A parabolic quantum dot with Dresselhaus coupling in a magnetic field

An electron in the continuum plane has H = ½π² + 4.5r² + (1/3)(σ_xπ_x − σ_yπ_y) + σ_z, with π = p + 1.25(−y, x) for a field B = 2.5, Pauli matrices σ and ħ = m = e = 1. Enclose E, the lowest level with J = L_z − σ_z/2 = −1/2.

Bounds, including intermediate ones, are rounded outwards (lower ones down, upper ones up). Relative gaps come from the printed numbers.

The Fock–Darwin frequencies are Ω = √(9 + 1.5625) = 3.25 and Ω ± B/2 = 4.5 and 2. With n₊ and n₋ circular quanta, L_z = n₊ − n₋ and the energy is 3.25 + 4.5n₊ + 2n₋ + σ_z. The coupling raises n₊ while turning ↓ to ↑, with the squared element (1/3·4.5)²(n₊ + 1)/3.25 = (9/13)(n₊ + 1), and raises n₋ while turning ↑ to ↓, with (16/117)(n₋ + 1). The sector is a chain with energies aᵢ and bonds bᵢ from i to i + 1:
i | n₊, n₋, spin | aᵢ | bᵢ²
0 | 0, 0, ↑ | 4.25 | 16/117
1 | 0, 1, ↓ | 4.25 | 9/13
2 | 1, 1, ↑ | 10.75 | 32/117
3 | 1, 2, ↓ | 10.75 | 18/13
4 | 2, 2, ↑ | 17.25 | 16/39
5 | 2, 3, ↓ | 17.25 | 27/13
6 | 3, 3, ↑ | 23.75 | 64/117

Read as a gauge field, the coupling costs 1/9, and the diamagnetic inequality gives H ≥ 3 − 1/9 − 1 = 17/9. Completing a square on each mode instead leaves 3.25 − 1 − 2/13 for ↓ and 3.25 + 1 − 8/117 for ↑, so H ≥ 109/52.

Cutting the chain gives upper bounds. For lower bounds, Cauchy–Schwarz trades each bond b of the tail for shifts −w and −b²/w of its two sites. If the tail then stays above ε, there are at most as many levels below ε as negative pivots dᵢ = aᵢ − ε − bᵢ²/dᵢ₊₁.

Keep 3 sites, with w alternating between 0.041 and 0.11 from b₂ on. Site 3 becomes 10.75 − 0.11 − (32/117)/0.041 ≥ 3.96916, and site 4 becomes 17.25 − 0.041 − (18/13)/0.11 ≥ 4.62158. Every two sites these rise by 3.2 and 0.21. At ε = 3.82650:
  d₂ = 6.9235 − 0.041 ≈ 6.8825
  d₁ = 0.4235 − (9/13)/6.8825 ≈ 0.32291043
  d₀ = 0.4235 − (16/117)/0.32291043 ≈ 0.0000013
With no negative pivots, E ≥ 3.82650. The plain cut at ε = 3.82684 has
  d₂ = 6.92316
  d₁ = 0.42316 − (9/13)/6.92316 ≈ 0.323161
  d₀ = 0.42316 − (16/117)/0.323161 ≈ −0.000010
With one negative pivot, E ≤ 3.82684.

Keep 5 sites, with w alternating between 0.031 and 0.11 from b₄ on. Site 5 becomes 17.25 − 0.11 − (16/39)/0.031 ≥ 3.905922249, and site 6 becomes 23.75 − 0.031 − (27/13)/0.11 ≥ 4.837881118. Every two sites these rise by 2.1 and 0.21. At ε = 3.826507952:
  d₄ = 13.423492048 − 0.031 ≈ 13.392492
  d₃ = 6.923492048 − (18/13)/13.392492 ≈ 6.82010461
  d₂ = 6.923492048 − (32/117)/6.82010461 ≈ 6.8833893972
  d₁ = 0.423492048 − (9/13)/6.8833893972 ≈ 0.32291547847
  d₀ = 0.423492048 − (16/117)/0.32291547847 ≈ 0.0000000017
With no negative pivots, E ≥ 3.826507952. The plain cut at ε = 3.826507965 has
  d₄ = 13.423492035
  d₃ = 6.923492035 − (18/13)/13.4235 ≈ 6.820343
  d₂ = 6.923492035 − (32/117)/6.820343 ≈ 6.88339079
  d₁ = 0.423492035 − (9/13)/6.88339079 ≈ 0.3229154858
  d₀ = 0.423492035 − (16/117)/0.3229154858 ≈ −0.0000000017
With one negative pivot, E ≤ 3.826507965.

In exact arithmetic, with gaps relative to the oscillator energy 3.25:
sites | first w | lower | upper | relative gap | seconds
1 | 0.43 | 3.81 | 4.26 | 0.14 | 0.03
2 | 0.11 | 3.821 | 3.881 | 0.018 | 0.04
3 | 0.041 | 3.82650 | 3.82684 | 1.0e-4 | 0.04
4 | 0.11 | 3.8265076 | 3.8265129 | 1.6e-6 | 0.04
5 | 0.031 | 3.826507952 | 3.826507965 | 4.0e-9 | 0.04

The eigenstate's weights on sites 0 to 4 are about 0.4290, 0.5627, 0.0082, 4.8e-5 and 3.7e-7 (uncertified). The unrounded weights of all sites give ⟨σ_z⟩ ≈ −0.125.

The lowest level at six values of J:
J | without the coupling | lower | upper
3/2 | 6.75 | 6.54291 | 6.54292
1/2 | 2.25 | 2.14485 | 2.14486
−1/2 | 4.25 | 3.82650 | 3.82651
−3/2 | 6.25 | 5.67536 | 5.67537
−5/2 | 8.25 | 7.55898 | 7.55899
−7/2 | 10.25 | 9.46072 | 9.46073
Of these, J = 1/2 is the lowest. Any other J has n₊ ≥ 2 or n₋ ≥ 4, so its quanta carry at least 8. Completing squares with a share 0.15 of that energy absorbs the coupling, and leaves at least 3.25 + 0.85·8 + min(−1 − (2/13)/0.15, 1 − (8/117)/0.15) ≥ 8.024, so J = 1/2 is the ground state.